Casimir bounds for a Heisenberg magnet on an infinite chain of period two

Site i has spin sᵢ and spin vector Sᵢ (ħ = 1). H is the sum of h over all shifts of the site numbers by multiples of 2. Enclose the ground-state energy per cell, e₀, for
  (a) h = S₁·S₂ + S₂·S₃, with all spins 5/2
  (b) h = 3S₁·S₂ + S₂·S₃, with spin 1/2 on site 1; 3/2 on site 2
  (c) h = 3S₁·S₂ + S₂·S₃, with all spins 1/2
  (d) h = S₁·S₂ + 5S₂·S₃, with spin 1 on site 1; 1/2 on site 2

Bounds are rounded outwards (lower ones down, upper ones up). Percentages come from the rounded numbers as printed.

(a) Giving each term its own lowest eigenvalue, e₀ ≥ −35/2. Larger blocks can do better, and the addition of angular momenta solves some of them. Translates of a term count as the same term.

If the spins of two groups of sites add up to p ≥ q, the scalar product of their spin vectors is at least −q(p + 1). Allowing stars (a site with some of its neighbours), write h as the sum of the left sides in
  S₃·(S₂ + S₄) ≥ −(5/2)·6 = −15
So e₀ ≥ −15.

For an upper bound, take the state, repeated every four sites, with
  S₂ + S₄ (spin 5) and S₃ coupled to spin 5/2 up, with scalar product −15 and ⟨S₂ᶻ⟩ = ⟨S₄ᶻ⟩ = 15/7, ⟨S₃ᶻ⟩ = −25/14
  S₁ᶻ = −5/2
In a group of sites at its largest spin p, Sᵢ acts as sᵢ/p times the group's spin, and an inner bond gives sᵢsⱼ. The moments follow from a rule: if spins p and q are coupled to total spin S with Sᶻ = S, the first has the mean z component [S(S+1) + p(p+1) − q(q+1)]/(2S + 2). A bond between separate factors of the state gives ⟨Sᵢᶻ⟩⟨Sⱼᶻ⟩. Two cells give e₀ ≤ [(−5/2)·(15/7) − 15/2 − 15/2 + (15/7)·(−5/2)]/2 = −90/7 ≤ −12.8571.

Hence −15 ≤ e₀ ≤ −12.8571, a gap of 17% of the trial energy's depth below the spectrum's mean (at 0). A ring of 4 sites gives −15.000 (uncertified).

(b) Term by term, e₀ ≥ −5.

Allowing stars, write h as the sum of the left sides in
  2S₁·S₂ ≥ −2·(1/2)·(5/2) = −5/2
  S₃·(S₂ + S₄) ≥ −(1/2)·4 = −2
The shared terms add up: 2 + 1 = 3 for S₁·S₂. So e₀ ≥ −9/2 = −4.5.

For an upper bound, take the state, repeated every two sites, with
  S₂ and S₁ coupled to spin 1 up, with scalar product −5/4 and ⟨S₁ᶻ⟩ = −1/4, ⟨S₂ᶻ⟩ = 5/4
This gives ⟨h⟩ = 3·(−5/4) + (5/4)·(−1/4) = −65/16 = −4.0625.

Hence −4.5 ≤ e₀ ≤ −4.0625, a gap of 11% of the trial energy's depth below the spectrum's mean (at 0). A ring of 8 sites gives −4.230.

(c) Term by term, e₀ ≥ −3.

Allowing stars, write h as the sum of the left sides in
  2S₁·S₂ ≥ −2·(1/2)·(3/2) = −3/2
  S₃·(S₂ + S₄) ≥ −(1/2)·2 = −1
Here 2 + 1 = 3 for S₁·S₂. So e₀ ≥ −5/2 = −2.5.

For an upper bound, take the state, repeated every two sites, with
  the singlet S₁·S₂ = −3/4
This gives ⟨h⟩ = 3·(−3/4) = −9/4 = −2.25.

Hence −2.5 ≤ e₀ ≤ −2.25, a gap of 11% of the trial energy's depth below the spectrum's mean (at 0). A ring of 12 sites gives −2.284.

(d) Term by term, e₀ ≥ −6.

Allowing stars, write h as the sum of the left sides in
  4S₃·S₂ ≥ −4·(1/2)·2 = −4
  S₂·(S₁ + S₃) ≥ −(1/2)·3 = −3/2
Here 4 + 1 = 5 for S₂·S₃. So e₀ ≥ −11/2 = −5.5.

For an upper bound, take the state, repeated every two sites, with
  S₂ and S₃ coupled to spin 1/2 up, with scalar product −1 and ⟨S₂ᶻ⟩ = −1/6, ⟨S₃ᶻ⟩ = 2/3
This gives ⟨h⟩ = (2/3)·(−1/6) + 5·(−1) = −46/9 ≤ −5.1111.

Hence −5.5 ≤ e₀ ≤ −5.1111, a gap of 7.6% of the trial energy's depth below the spectrum's mean (at 0). A ring of 8 sites gives −5.184.